The 3dπ level of LiH³⁺ at R = 5 bohr

An electron in ℝ³ has H = −½Δ − 3/r_A − 1/r_B in atomic units, with A and B fixed 5 apart. In ξ = (r_A+r_B)/5 and η = (r_B−r_A)/5, 3dπ has axial angular momentum m = 1, no node in ξ and one node in η. We enclose the 3dπ eigenvalue E.

Bounds are rounded outwards (lower ones down, upper ones up). Gaps and percentages come from the printed numbers, unless stated otherwise.

At R = 0 the level is the 3d state of charge 4, at −8/9. 2pπ and 3dπ never cross, so at large R they end at −9/8 (n = 2 on A) and −1/2 (n = 3 on A), 3dπ with parabolic numbers n₁ = 0, n₂ = 1.

With E = −(2/25)p², 2r_Ar_B(H−E) splits into
X = −∂(ξ²−1)∂ + 1/(ξ²−1) + p²(ξ²−1) − 20ξ on ξ > 1 and Y = −∂(1−η²)∂ + 1/(1−η²) + p²(1−η²) − 10η on |η| < 1.
Let α be X's lowest eigenvalue, and β Y's second. Both grow with p, and they cancel at the p of 3dπ. So any p and λ with α ≥ λ ≥ −β prove E ≥ −(2/25)p², and the reverse inequalities prove the reverse.

For a lower bound take p = 3.07 and λ = −12.8, and put ν = 20/2p = 1000/307 and x = 6.14(ξ−1). Expand in Laguerre functions, f = √x e^(−x/2) Σ cₖLₖ⁽¹⁾(x), whose squared norms go as the binomials C(k+1,1). X is the diagonal 12.28(k+1) − ν(ν−1) − 20, plus D†D with D = x d/dx + x/2 − 693/307, minus 3.07/(x+12.28). D†D is a sum of squares that link neighbouring k. The last term is −1/4 plus more squares, since f²x/(x+12.28) is the minimum of (f−d)² + xd²/12.28 over a second series d with coefficients dₖ. Dropping the squares that reach k ≥ 2 can only lower X + 12.8. It leaves a diagonal tail ≥ 22.0 and this form, exact in the proof and rounded here:
−2.523c₀² + 19.51c₁² + (1.757c₀ + 2c₁)² + 0.25(c₀ − d₀)² + 0.5(c₁ − d₁)² + 0.04072(d₀ − d₁)².
Gaussian elimination, here and below on the exact form, gives the pivots 0.291 (d₀), 0.600 (c₀), 0.533 (d₁), 3.28 (c₁). Each negative one counts an eigenvalue under λ, and with no negative pivot, α ≥ −12.8.

On series Σ (2l+1)uₗPₗ⁽¹⁾(η) of associated Legendre functions, Y − 12.8 has the form Σ C(l+1,2)[(2l+1)(l²+l−22.8)uₗ² + 10(l+2)(uₗ−uₗ₊₁)² + 9.4249(l+2)(l+3)(uₗ−uₗ₊₂)²/(2l+3)]. Dropping the squares that reach l ≥ 8 leaves a tail ≥ 49.2 and this symmetric 7×7 band matrix:
l | diagonal | to l+1 | to l+2 | pivot
1 | −9.780 | −30 | −22.62 | −9.78
2 | −21.22 | −120 | −80.78 | 70.8
3 | 177.5 | −300 | −188.5 | 194
4 | 1089 | −600 | −359.9 | 336
5 | 3635 | −1050 | −609.0 | 773
6 | 8331 | −1680 | – | 2416
7 | 16233 | – | – | 11221
With one negative pivot, β ≥ 12.8 and E ≥ −(2/25)(3.07)² ≥ −0.7540.

For an upper bound keep every square, but set the coefficients with k ≥ 2 or l ≥ 8 to zero, which can only raise α and β. At p = 3.05, λ = −12.8 and ν = 200/61, X + 12.8 gives
−2.721c₀² + 18.96c₁² + (1.779c₀ + 2c₁)² + 2(0.7787c₁)² + 0.25(c₀ − d₀)² + 0.5(c₁ − d₁)² + 0.04098(d₀ − d₁)² + 0.1230d₁²,
which is about −0.77 at (d₀, c₀, d₁, c₁) = (5, 6, 0, −1), so α < −12.8. Y − 12.8 gives Σ C(l+1,2)[(2l+1)(l²+l−22.8)uₗ² + 10(l+2)(uₗ−uₗ₊₁)² + 9.3025(l+2)(l+3)(uₗ−uₗ₊₂)²/(2l+3)]:
l | diagonal | to l+1 | to l+2 | pivot
1 | −10.07 | −30 | −22.33 | −10.1
2 | −22.26 | −120 | −79.74 | 67.1
3 | 174.8 | −300 | −186.1 | 182
4 | 1083 | −600 | −355.2 | 260
5 | 3625 | −1050 | −601.1 | −205
6 | 9264 | −1680 | – | 36380
7 | 20124 | – | – | 21116
With 2 negative pivots, β < 12.8 and E < −0.7442.

Keeping N Laguerre and L Legendre terms, and tuning p, gives these bounds on E. The spreads are the distances between the two bounds on α, and on β, at the true p.
N | L | α spread | β spread | lower | upper | gap/(−E) | time
0 | 0 | – | – | −3.18 | none | – | 6 ms
2 | 3 | 0.03 | 5 | −0.975 | −0.702 | 36% | 10 ms
2 | 5 | 0.03 | 0.8 | −0.785 | −0.746 | 5.2% | 7 ms
2 | 7 | 0.03 | 0.008 | −0.7500 | −0.7485 | 0.20% | 8 ms
3 | 9 | 1×10⁻⁵ | 2×10⁻⁵ | −0.7487608 | −0.7487594 | 0.00019% | 7 ms
4 | 11 | 8×10⁻⁸ | 2×10⁻⁸ | −0.7487596278 | −0.7487596234 | 5.9×10⁻⁷% | 8 ms
The first row, with no squares, solves 4p + 10/p − 100/p² = 24.25. With long cuts but one whole group of squares omitted, the bound is −1.51 without 10(1−η) (102% too low), −1.44 without p²(1−η²) (92% too low), −0.843 without D†D (13% too low) and −0.7506 without the differences of the dₖ (0.25% too low).

Uncertified, the eigenfunctions of X and Y for 3dπ have ⟨ξ⟩ = 1.433, ⟨ξ²⟩ = 2.141, ⟨η⟩ = 0.099 and ⟨η²⟩ = 0.251. So ⟨1/r_A⟩ = (2/5)(1.433 + 0.099)/(2.141 − 0.251) = 0.324, ⟨1/r_B⟩ = (2/5)(1.433 − 0.099)/(2.141 − 0.251) = 0.282. Their unrounded values give ⟨−½Δ⟩ = 0.507 and, by the virial theorem, dE/dR = 0.048.

Changing B's charge at R = 5, cuts that reach a gap of 0.01% before rounding give:
Z_B | p | N | L | E
0 | 2.5 | 3 | 8 | [−0.50003, −0.49999]
0.25 | 2.6 | 3 | 8 | [−0.55731, −0.55728]
0.5 | 2.8 | 3 | 8 | [−0.61739, −0.61736]
0.75 | 2.9 | 3 | 8 | [−0.68088, −0.68085]
1 | 3.1 | 3 | 8 | [−0.74878, −0.74875]
1.25 | 3.2 | 3 | 8 | [−0.82269, −0.82267]
1.5 | 3.4 | 3 | 8 | [−0.90506, −0.90504]